Weighted Anderson clusters for a spin-(1, ½, ½, ½, ½) Heisenberg strip with five sites, one pentagon and one pendant spin per cell

Each cell n ∈ ℤ has spins aₙ, bₙ, cₙ, dₙ and fₙ of lengths 1, ½, ½, ½ and ½ (ħ = 1), and

H = Σₙ [aₙ·bₙ + aₙ·cₙ + fₙ·aₙ₊₁ + aₙ·dₙ + dₙ·aₙ₊₁ + cₙ·fₙ].

Bound the ground-state energy per cell, e, by sharing each coupling among its copies in a finite cluster, equally and then optimally.

Gaps come from the printed, rounded bounds.

If the translates of K add up to H, then e is at least K's lowest level. All bounds are verified and rounded outwards. On the consecutive sites a₁, b₁, c₁, d₁, f₁, a₂ (written a₁…a₂), equal shares give

K = a₁·b₁ + a₁·c₁ + f₁·a₂ + a₁·d₁ + d₁·a₂ + c₁·f₁.

The sectors of K begin at −4.1973 for total spin 0 (6 multiplets), −3.638 for 1 (13), −2.156 for 2 (11), −0.153 for 3 (5) and 2.75 for 4 (1). So e ≥ −4.198.

On a₁…c₂, equal shares give

K = (1/2) (a₁·b₁ + a₂·b₂ + a₁·c₁ + a₂·c₂) + f₁·a₂ + a₁·d₁ + d₁·a₂ + c₁·f₁.

The lowest sectors of K begin at −3.8624 for total spin 0 (19 multiplets), −3.671 for 1 (43), −2.951 for 2 (40) and −2.020 for 3 (22). So e ≥ −3.863.

The lowest multiplet has ⟨a₁·b₁⟩ = −0.95 and ⟨a₂·b₂⟩ = −0.85; ⟨a₁·c₁⟩ = −0.11 and ⟨a₂·c₂⟩ = −0.85. To first order, moving part of a positive coupling to a copy with a higher mean raises the level. Optimizing and rounding gives

K = 0.5 a₁·b₁ + 0.5 a₂·b₂ + 0.7 a₁·c₁ + 0.3 a₂·c₂ + f₁·a₂ + a₁·d₁ + d₁·a₂ + c₁·f₁.

The lowest sectors of K begin at −3.74704 for total spin 0, −3.740 for 1, −3.029 for 2 and −1.994 for 3. So e ≥ −3.748.

Matrix-product states of bond dimension χ give e ≤ −3.160 (χ = 2), −3.339 (χ = 4), −3.382 (χ = 8), −3.392 (χ = 16) and −3.395 (χ = 32 to 48). For 12 of the 26 clusters tried, picked by their results, the table has the lower bound with equal shares, that level's total spin, and the bound with optimized shares. A gap is the distance to −3.395 as a fraction of |e| ≈ 3.395.

cluster | spins | states | equal shares | total spin | gap | optimized | gap | time
a₁…a₂ | 6 | 144 | −4.198 | 0 | 24% | −4.198 | 24% | 0.01 s
f₁…a₃ | 7 | 288 | −3.903 | ½ | 15% | −3.903 | 15% | 0.02 s
d₁…a₃ | 8 | 576 | −3.700 | 1 | 9.0% | −3.695 | 8.8% | 0.04 s
b₁…f₂ | 9 | 768 | −3.950 | degenerate | 16% | −3.950 | 16% | 0.01 s
a₁…d₂ | 9 | 1152 | −3.688 | ½ | 8.6% | −3.624 | 6.7% | 0.05 s
c₁…a₃ | 9 | 1152 | −3.918 | ½ | 15% | −3.694 | 8.8% | 0.06 s
d₁…b₃ | 9 | 1152 | −3.688 | ½ | 8.6% | −3.624 | 6.7% | 0.07 s
f₁…c₃ | 9 | 1152 | −3.925 | ½ | 16% | −3.674 | 8.2% | 0.04 s
d₁…c₃ | 10 | 2304 | −3.899 | 1 | 15% | −3.613 | 6.4% | 0.1 s
a₁…a₃ | 11 | 6912 | −3.772 | 0 | 11% | −3.567 | 5.1% | 0.3 s
a₁…b₃ | 12 | 13824 | −3.637 | ½ | 7.1% | −3.543 | 4.4% | 0.4 s
c₁…f₃ | 13 | 18432 | −3.717 | ½ | 9.5% | −3.570 | 5.2% | 1 s

So −3.543 ≤ e ≤ −3.395. The lower bound comes from the row a₁…b₃, by a separate certificate that is not printed. Optimized, a₁…d₂ already beats the −3.637 of twelve spins with equal shares. The cluster b₁…f₂, which cuts a₁·b₁, a₁·c₁, a₁·d₁ on the left and f₂·a₃, d₂·a₃ on the right, leaves an optimized gap of 0.555, which is 2.4 times the 0.229 of a₁…d₂, which cuts f₀·a₁, d₀·a₁ on the left and d₂·a₃, c₂·f₂ on the right. On d₁…c₃ optimizing gains 0.286. With the rest kept equal, reweighting aₙ·bₙ alone recovers 13% of the unrounded gain; aₙ·cₙ alone, 75%; fₙ·aₙ₊₁ alone, 16%; dₙ·aₙ₊₁ alone, 15% (separate gains need not add up).

On a₁…b₃, the rounded shares below, listed from left to right, prove e ≥ −3.544. This cluster's −3.543 in the table above uses the shares before rounding. At the optimum, some state of the lowest level gives all copies of a term one mean. The means are uncertified.

term | copies' means at equal shares | new shares | common mean at the optimum | trial state
aₙ·bₙ | −0.78, −0.77, −0.78 | 0.15, 0.7, 0.15 | −0.768 | −0.802
aₙ·cₙ | −0.71, −0.68 | 0.31, 0.69 | −0.648 | −0.585
fₙ·aₙ₊₁ | −0.68, −0.71 | 0.69, 0.31 | −0.648 | −0.585
aₙ·dₙ | −0.80, −0.40 | 0.3, 0.7 | −0.595 | −0.542
dₙ·aₙ₊₁ | −0.40, −0.80 | 0.7, 0.3 | −0.595 | −0.542
cₙ·fₙ | −0.27, −0.27 | 0.5, 0.5 | −0.289 | −0.341

With coupling J on cₙ·fₙ, the cluster a₁…c₂ has these rounded best shares. The upper bounds use χ ≤ 16.

J | equal-share bound | shares of aₙ·bₙ | aₙ·cₙ | e ≥ | e ≤
0.25 | −3.725 | 0.25, 0.75 | 0.25, 0.75 | −3.693 | −3.362
0.5 | −3.697 | 0.36, 0.64 | 0.42, 0.58 | −3.675 | −3.320
1.5 | −4.162 | 0.6, 0.4 | 0.9, 0.1 | −3.907 | −3.665
2 | −4.493 | 0.5, 0.5 | 1, 0 | −4.144 | −3.994